Relaxation of a shock in a biased exclusion process with up to 3 particles a site

A particle hops from a site with a to a neighbour with b at rate u(a)v(b) times 2/3 to the right and 1/3 to the left, where u(1…3) = 1, 2, 3 and v(0…2) = 3, 3, 2. Detailed balance makes minus the generator similar to a symmetric H = Σhᵢ on the infinite chain. Bound Δ, the infimum of its positive spectrum over finite changes to the empty chain, the full chain and the kink that is empty on the left and full on the right.

All bounds are rounded outwards (lower ones down, upper ones up). The percentage width comes from the printed bounds, as does the percentage after “more than”, which is rounded up.

By occupations, minus the generator has these nonzero blocks on one bond:
01 10: [[1,−1], [−2,2]], eigenvalues 0, 3
02 11 20: [[2,−2,0], [−2,3,−1], [0,−4,4]], eigenvalues 0, 3, 6
03 12 21 30: [[9,−9,0,0], [−4,10,−6,0], [0,−12,14,−2], [0,0,−18,18]]/3, characteristic polynomial x(9x³ − 153x² + 806x − 1296), eigenvalues 0, 3.10, 5.60, 8.30
13 22 31: [[9,−9,0], [−8,12,−4], [0,−18,18]]/3, characteristic polynomial x(x² − 13x + 38), eigenvalues 0, (13 − √17)/2, (13 + √17)/2
23 32: [[2,−2], [−4,4]], eigenvalues 0, 6
The largest eigenvalue of any block is at most 43/5. The slowest blocks on two bonds are
001 010 100: [[1,−1,0], [−2,3,−1], [0,−2,2]], characteristic polynomial x(x² − 6x + 7), eigenvalues 0, 3 − √2, 3 + √2
002 011 020 101 110 200: [[2,−2,0,0,0,0], [−2,4,−1,−1,0,0], [0,−4,6,0,−2,0], [0,−2,0,3,−1,0], [0,0,−2,−2,5,−1], [0,0,0,0,−4,4]], characteristic polynomial x(x − 6)(x² − 6x + 7)(x² − 12x + 28), eigenvalues 0, 3 − √2, 6 − 2√2, 3 + √2, 6, …
3 particles: eigenvalues 0, 1.65, 3.20, 4.40, 4.83, …
4 particles: eigenvalues 0, 1.84, 3.80, 4.67, 5.52, …
5 particles: eigenvalues 0, 1.98, 3.92, 5.45, 5.96, …
6 particles: eigenvalues 0, 2.11, 3.89, 5.66, 6.31, …

Upper bounds. A lone particle or hole has the band w(1 − (2√2/3)cos k), with w = 3 or 6, so Δ ≤ 0.171573. A kink's sector has exactly one zero mode, so by min–max the second level of any truncation is at least Δ. The configurations …00233…, …001133…, …003233…, …0010133…, …002033…, …0012233…, …0033233… give [[12,−6,−6,0,0,0,0], [−6,21,0,−3,−3,−9,0], [−12,0,27,0,0,−9,−6], [0,−6,0,21,0,0,0], [0,−12,0,0,27,0,0], [0,−8,−4,0,0,31,0], [0,0,−12,0,0,0,27]]/3, whose lowest level is about 1.34 and whose second is at most 5.09. A droplet, a few particles in the empty chain or holes in the full one, has no zero mode, so its first level counts. It is taken up to translation, at k = 0. Keeping more and more configurations:
sector of | configurations kept | Δ ≤ | seconds, including any abandoned larger truncations
…0033… | 5, 22, 198 | 4.70, 2.85, 1.40 | 0.6
…00133… | 7, 27, 232 | 4.57, 2.85, 1.35 | 0.8
…00233… | 7, 27, 232 | 5.09, 2.87, 1.34 | 0.6
…00200… | 3, 5, 9, 15, 31 | 1.11, 0.621, 0.430, 0.375, 0.351 | 0.04
…00300… | 6, 15, 45, 120, 496 | 2.16, 1.12, 0.700, 0.582, 0.531 | 0.9
…003100… | 10, 31, 122, 441 | 3.53, 1.84, 1.10, 0.844 | 1
…33133… | 3, 5, 9, 15, 31 | 2.12, 1.18, 0.817, 0.722, 0.686 | 0.05
…33033… | 6, 15, 45, 120, 496 | 3.67, 1.97, 1.27, 1.08, 1.02 | 0.9
…330233… | 10, 31, 122, 441 | 5.13, 2.96, 1.84, 1.47 | 1

Lower bounds. Let εₘ be the least nonzero level of m consecutive terms with open ends. Terms more than 1 apart commute, so their products are ≥ 0, and ‖h‖ ≤ 43/5. Squaring the block and adding its translates, as Knabe did, then gives Δ ≥ (mεₘ − 43/5)/(m − 1), which no length below makes positive. More flexibly, a semidefinite program makes Σᵢⱼhᵢhⱼ/(m − |i − j|) − γΣhᵢ/m + Y⊗1 − 1⊗Y ≥ 0 on the block, where Y acts on the excited states of m − 1 terms, within each class of strings that they connect. Over all translates Y cancels and only distant products are missing, so H² ≥ γH and Δ ≥ γ.
m | largest matrix | εₘ ≥ | particles in it | unknowns in Y | γ | seconds
2 | 12 | 1.585 | 1 | 14 | 0.171572 | 0.05
3 | 44 | 1 | 1 | – | not run | 0.02
4 | 155 | 0.7117 | 1 | – | not run | 0.07
5 | 580 | 0.5505 | 1 | – | not run | 1

What mattered at m = 2. Each version of that inequality is limited by a worst block state (uncertified), whose products at distance 0, 1, … add up to about the best γ, in units of its energy.
version | % of its energy in the leading parts of h, by particles n on the bond | products by distance | γ
Y = 0 | n = 3: 42, n = 4: 42, n = 5: 16 | 4.171, −4.025 | 0.146
full | n = 1: 100 | 3.000, −2.828 | 0.171572

So 0.171572 ≤ Δ ≤ 0.171573, a width of under 0.001% of the upper bound. No kink or droplet has a positive level more than 0.00059% below the lower of the lone particle's and hole's bands.